Two proposed lower bounds for three attracting masses, 1, 3 and 5

In the 3D continuum (ħ = 1), three particles with masses 1, 3 and 5 have
H = p₁²/2 + p₂²/6 + p₃²/10 − 5/r₁₂ − 1/r₁₃ − 3/r₂₃.
E is the bottom of the spectrum at zero total momentum.
Test these claims.
(a) The local energy of exp(−15r₁₂/4 − 5r₁₃/6 − 45r₂₃/8) is −875/48 − (25/8)·cos θ₁ − (225/32)·cos θ₂ − (15/16)·cos θ₃, with θᵢ the angle at i. A triangle's cosines sum to at most 3/2, at 60°, so E ≥ −875/48 − (25/8 + 225/32 + 15/16)/2.
(b) With reduced masses 3/4, 5/6 and 15/8, no pair can lie below its own ground state, so E ≥ −75/8 − 5/12 − 135/16.

Final and intermediate bounds are rounded outwards (lower ones down, upper ones up) unless marked otherwise, with their coefficients rounded in the safe direction. The gap comes from the printed bounds.

1. A trial state. Any state's mean energy bounds E from above. Put r₁₂ = x + y, r₁₃ = x + z, r₂₃ = y + z, with volume r₁₂r₁₃r₂₃ dx dy dz. For the weight exp(−αx − βy − γz), let Π = αβγ. In units of 1/Π³, the overlap (the integral of 1) is 2(α + β + γ)(αβ + αγ + βγ) − 4Π, and the integral of 1/r₁₂ is 2α²β² + (α + β + γ)Π. By parts, ψ = e^(−F) has ⟨p²⟩ = ⟨∇²F⟩/2. Take ψ = exp(−2r₁₂ − r₁₃ − 7r₂₃/2).
ψ² has (α, β, γ) = (6, 11, 9), Π = 594 and overlap 2·26·219 − 4·594 = 9012. 1/r₁₂ gives 2·66² + 15444 = 24156, 1/r₁₃ gives 2·54² + 15444 = 21276 and 1/r₂₃ gives 2·99² + 15444 = 35046.
Then p₁² gives 2·24156 + 21276 = 69588, p₂² gives 2·24156 + (7/2)·35046 = 170973 and p₃² gives 21276 + (7/2)·35046 = 143937. The kinetic energy is (1/2)·69588 + (1/6)·170973 + 0.1·143937 = 77683.2 and the net attraction is 5·24156 + 21276 + 3·35046 = 247194.
Multiplying the exponents by λ gives ⟨H⟩ ≤ 8.6200λ² − 27.429λ. At λ ≈ 1.591, E ≤ −27.429²/(4·8.6200) ≤ −21.81.

2. A bound that holds. Each of these momenta is conjugate to its pair's separation, and is squared using p₁ + p₂ + p₃ = 0:
k₁₂ = 5p₁/6 − p₂/6, k₁₂² = 5p₁²/6 + p₂²/6 − 5p₃²/36
k₁₃ = 2p₁/3 − p₃/3, k₁₃² = 2p₁²/3 − 2p₂²/9 + p₃²/3
k₂₃ = 0.4p₂ − 0.6p₃, k₂₃² = −0.24p₁² + 0.4p₂² + 0.6p₃²
The kinetic energy is at least 81k₁₂²/140 + 9k₁₃²/80 + 5k₂₃²/21, term by term:
p₁²: (5/6)(81/140) + (2/3)(9/80) − 0.24·(5/21) = 1/2
p₂²: (1/6)(81/140) − (2/9)(9/80) + 0.4·(5/21) = 1/6
p₃²: −(5/36)(81/140) + (1/3)(9/80) + 0.6·(5/21) = 0.1
As ak² − g/r ≥ −g²/(4a), E ≥ −(25/(81/140) + 1/(9/80) + 9/(5/21))/4 ≥ −22.48.

3. The claims.
(a) comes to −23.77 (rounded up). That's true, as E ≥ −22.48, but the argument fails. With unequal weights the equilateral triangle isn't the worst: the cosine terms reach 225/32 + 25/8 − 15/16 ≈ 9.219, not 5.547.
(b) comes to −18.23 (rounded down), and is false: the trial state lies at least 3.58 below it. At zero total momentum the pairs' kinetic energies add up to the total only with the weights (mᵢ + mⱼ)/9, which are 4/9, 2/3 and 8/9.

Result: −22.48 ≤ E ≤ −21.81. The gap is 3.1% of the trial state's total binding, 21.81.